Bottom of the lowest band, from local energies, in a tetragonal lattice with space group P4₂/nbc

A particle in the infinite continuum has H = −∇² + V, where

V = −2.5 C₁ − 3 C₂
C₁ = cos 2x cos z − cos 2y cos z
C₂ = sin 2x cos y sin z + cos x sin 2y sin z

The coordinates are the phases bᵢ·r of the cell's reciprocal basis, so ∇² = ∂x² + ∂y² + 0.25∂z², with energies in units of ħ²b₁²/2m. Reciprocal vectors G = (h, j, l) have integer entries, and |G|² = h² + j² + 0.25l². Bound the least energy E₀, which is measured from V's mean.

Bounds are rounded outwards (lower ones down, upper ones up). Percentages come from the printed numbers.

Term by term V ≥ −(2.5×2 + 3×2) = −11, and subdividing the cell proves V ≥ v = −5.01. To improve on E₀ ≥ −5.01, write H = (∇ + ∇S)†·(∇ + ∇S) + ε, with S real and periodic. Here ε = V + ∇²S − |∇S|² is the local energy of exp(−S). The first term is nonnegative and annihilates exp(−S), so min ε ≤ E₀ ≤ max ε (Barta).

Build S from C₁ and C₂. Each symmetrized wave C below has −∇²C = tC, so its coefficient in ∇Cᵢ·∇Cⱼ is that in CᵢCⱼ times (tᵢ + tⱼ − t)/2.

wave | t | size at most
C₁ | 4.25 | 2
C₂ | 5.25 | 2
C₃ = cos 2z | 1 | 1
C₄ = sin x sin y | 2 | 1
C₅ = sin x sin y cos 2z | 3 | 1
C₆ = cos 2x + cos 2y | 4 | 2
C₇ = cos 2x cos 2z + cos 2y cos 2z | 5 | 2
C₈ = sin 2x cos y sin 2z − cos x sin 2y sin 2z | 6 | 2
C₉ = cos 2x cos 2y | 8 | 1
C₁₀ = cos 2x cos 2y cos 2z | 9 | 1
C₁₁ = sin 3x sin y + sin x sin 3y | 10 | 2
C₁₂ = sin 3x sin y cos 2z + sin x sin 3y cos 2z | 11 | 2
C₁₃ = cos 3x sin 2y sin 2z − sin 2x cos 3y sin 2z | 14 | 2
C₁₄ = cos 4x + cos 4y | 16 | 2
C₁₅ = cos 4x cos 2z + cos 4y cos 2z | 17 | 2
C₁₆ = sin 4x cos y sin 2z − cos x sin 4y sin 2z | 18 | 2
C₁₇ = sin 3x sin 3y | 18 | 1
C₁₈ = sin 3x sin 3y cos 2z | 19 | 1
C₁₉ = cos 4x cos 2y + cos 2x cos 4y | 20 | 2
C₂₀ = cos 4x cos 2y cos 2z + cos 2x cos 4y cos 2z | 21 | 2

C₁² = 1/2 + (1/2) C₃ − C₉ − C₁₀ + (1/4) C₁₄ + (1/4) C₁₅, so |∇C₁|² = 17/8 + (15/8) C₃ − (1/4) C₉ + (1/4) C₁₀ − (15/16) C₁₄ − (17/16) C₁₅
C₁C₂ = −(1/4) C₈ + (1/4) C₁₃ + (1/4) C₁₆, so ∇C₁·∇C₂ = −(7/16) C₈ − (9/16) C₁₃ − (17/16) C₁₆
C₂² = 1/4 − (1/4) C₃ + (1/4) C₄ − (1/4) C₅ + (1/8) C₆ − (1/8) C₇ + (1/4) C₁₁ − (1/4) C₁₂ − (1/8) C₁₄ + (1/8) C₁₅ + (1/4) C₁₇ − (1/4) C₁₈ − (1/8) C₁₉ + (1/8) C₂₀, so |∇C₂|² = 21/16 − (19/16) C₃ + (17/16) C₄ − (15/16) C₅ + (13/32) C₆ − (11/32) C₇ + (1/16) C₁₁ + (1/16) C₁₂ + (11/32) C₁₄ − (13/32) C₁₅ − (15/16) C₁₇ + (17/16) C₁₈ + (19/32) C₁₉ − (21/32) C₂₀

For S = s₁C₁ + s₂C₂, ε has mean −2.125 s₁² − 1.3125 s₂², and its terms include C₁ times −2.5 − 4.25 s₁ and C₂ times −3 − 5.25 s₂.

The coefficients −10/17 and −4/7 would make ∇²S cancel V. Tuned for a term-by-term estimate, S = −0.34 C₁ − 0.42 C₂ gives
ε = −0.477175 − 1.055 C₁ − 0.795 C₂ − 0.007275 C₃ − 0.187425 C₄ + 0.165375 C₅ − 0.0716625 C₆ + 0.0606375 C₇ + 0.12495 C₈ + 0.0289 C₉ − 0.0289 C₁₀ − 0.011025 C₁₁ − 0.011025 C₁₂ + 0.16065 C₁₃ + 0.0477375 C₁₄ + 0.1944875 C₁₅ + 0.30345 C₁₆ + 0.165375 C₁₇ − 0.187425 C₁₈ − 0.1047375 C₁₉ + 0.1157625 C₂₀.
The waves add up to at most 6.883 in size, so E₀ ≥ −7.37, which is no better than v.

Tuned for the true minimum, S = −0.39 C₁ − 0.41 C₂ gives
ε = −0.54384375 − 0.8425 C₁ − 0.8475 C₂ − 0.08556875 C₃ − 0.17860625 C₄ + 0.15759375 C₅ − 0.068290625 C₆ + 0.057784375 C₇ + 0.1399125 C₈ + 0.038025 C₉ − 0.038025 C₁₀ − 0.01050625 C₁₁ − 0.01050625 C₁₂ + 0.1798875 C₁₃ + 0.084809375 C₁₄ + 0.229896875 C₁₅ + 0.3397875 C₁₆ + 0.15759375 C₁₇ − 0.17860625 C₁₈ − 0.099809375 C₁₉ + 0.110315625 C₂₀.
Subdivision proves −1.90 ≤ ε ≤ 1.7 everywhere.

Since min ε is concave in S, it can be maximized numerically, and then proved by subdivision. The listed waves join S in order of their terms' sizes in the last ε above. The shortfall is measured from the upper end of −1.1106 ≤ E₀ ≤ −1.1105, which Ritz's method and a Schur complement give in 489 fully symmetric functions (the ground state is positive, so it has that symmetry).

waves in S | rounded coefficients of C₁, C₂ | E₀ ≥ | relative shortfall | time
C₁ and C₂ | −0.39, −0.42 | −1.90 | 71% | 1.1 s
+ C₁₅, C₁₆ | −0.45, −0.44 | −1.69 | 52% | 3.7 s
+ C₈, C₁₃, C₂₀ | −0.49, −0.48 | −1.52 | 37% | 0.7 s
+ C₄, C₅, C₁₄, C₁₈, C₁₉ | −0.50, −0.49 | −1.43 | 29% | 0.6 s
+ C₃, C₆, C₇, C₉, C₁₀, C₁₁, C₁₂, C₁₇ | −0.51, −0.48 | −1.30 | 17% | 0.7 s
+ 20 more from the previous row's ε | −0.54, −0.52 | −1.186 | 6.8% | 1.7 s

The dual of the first row minimizes the energy over densities subject only to the uncertainty relation ⟨−∇²⟩ ≥ (289/64) ⟨C₁⟩²/⟨17/8 + (15/8) C₃ − (1/4) C₉ + (1/4) C₁₀ − (15/16) C₁₄ − (17/16) C₁₅⟩ and those for other mixtures of C₁ and C₂. These means are uncertified:

mean of | relaxed density | ground state
C₁ | 0.97 | 0.60
C₂ | 0.14 | 0.20
−∇² | 0.94 | 0.98

Second-order perturbation theory gives −2.5²×(1/2)/4.25 − 3²×(1/4)/5.25 ≈ −1.164, which is provably too low, by about 4.8% of |E₀|.